A Delsarte–Yudin test of the axes through a Reed–Solomon code of length 10 and dimension 2 over GF(11) as a ground state of 1/r² on ℝP⁹⁹

N = 121 undirected axes in ℝ¹⁰⁰ act as classical particles. Two at an angle θ have the distance r = sin θ. The energy E sums 1/r² over all 7260 pairs, and E₀ is its minimum. The candidate is the axes through the values of all polynomials of degree below 2 over GF(11) at 10 fixed points, with each symbol replaced by a vertex of a regular simplex in ℝ¹⁰ centred at 0 and the whole vector normalized.

Bounds are rounded outwards (lower ones down, upper ones up). Unlike other decimals, differences from a bound (also as percentages) use its printed value.

Words that differ in w places have the inner product 1 − (11/100)w. Any 2 symbols determine a word, so inclusion–exclusion counts its partners as 100 at w = 9, 20 at w = 10. For axes these inner products are squared.

With t = cos²θ, a pair has f(t) = 1/(1 − t). The zonal polynomials of ℝP⁹⁹ are P₁ = (100t − 1)/99, P₂ = (3536t² − 204t + 1)/3333, P₃ = (396864t³ − 55120t² + 1560t − 5)/343299, … Decimals are calculated from unrounded values, and then rounded.
t | partners n | f | P₁ | P₂ | P₃
1/10000 | 100 | 10000/9999 | −1/100 | 1837/6250000 | −1.4112×10⁻⁵
1/100 | 20 | 100/99 | 0 | −13/63125 | 1.5977×10⁻⁵
So E/N = ½ Σ n f = 601000/9999. The candidate's structure factors S_k = 1 + Σ n P_k are S₁ = 0, S₂ = 1.0253, S₃ = 0.99891, so it's a 1-design. Any configuration's S_k are sums of squares, and for h = Σ c_k P_k,
2E/N = 121c₀ − h(1) + Σ n (f − h) + Σ_(k≥1) c_k S_k.
A bound needs h ≤ f and c₁, c₂, … ≥ 0.

Interpolating f at its own 1/10000, 1/10000, 1/100, 1/100 gives Newton coefficients 10000/9999, 1.00020003, 1.01030306, 1.02050814, and h = 1.01030852 + 1.0512334 P₁ + 1.07609065 P₂ + 0.882769474 P₃. It proves E₀/N ≥ 59.1134, and misses the candidate by (c₂S₂ + c₃S₃)/2 ≈ 0.993.

With S₁ = 0 the 120 partners have the mean t = 7/4000, so Jensen's inequality suggests a tangent nearby. At t = 1/500, f = 500/499 and f′ = 250000/249001, so the tangent is h = 251500/249001 + (247500/249001) P₁. The slack f − h = (250000/249001)(t − 1/500)²/(1 − t) is nonnegative on [0, 1). Hence E₀/N ≥ (121c₀ − h(1))/2 = (121 × 251500/249001 − 1000/499)/2, and
60.105180 ≤ E₀/N ≤ 60.106011.

These bounds differ by 0.000831, which is 0.16% of the 0.513 saved over random positions. Of the slack, 21.8% comes from t = 1/10000 and 78.2% from t = 1/100.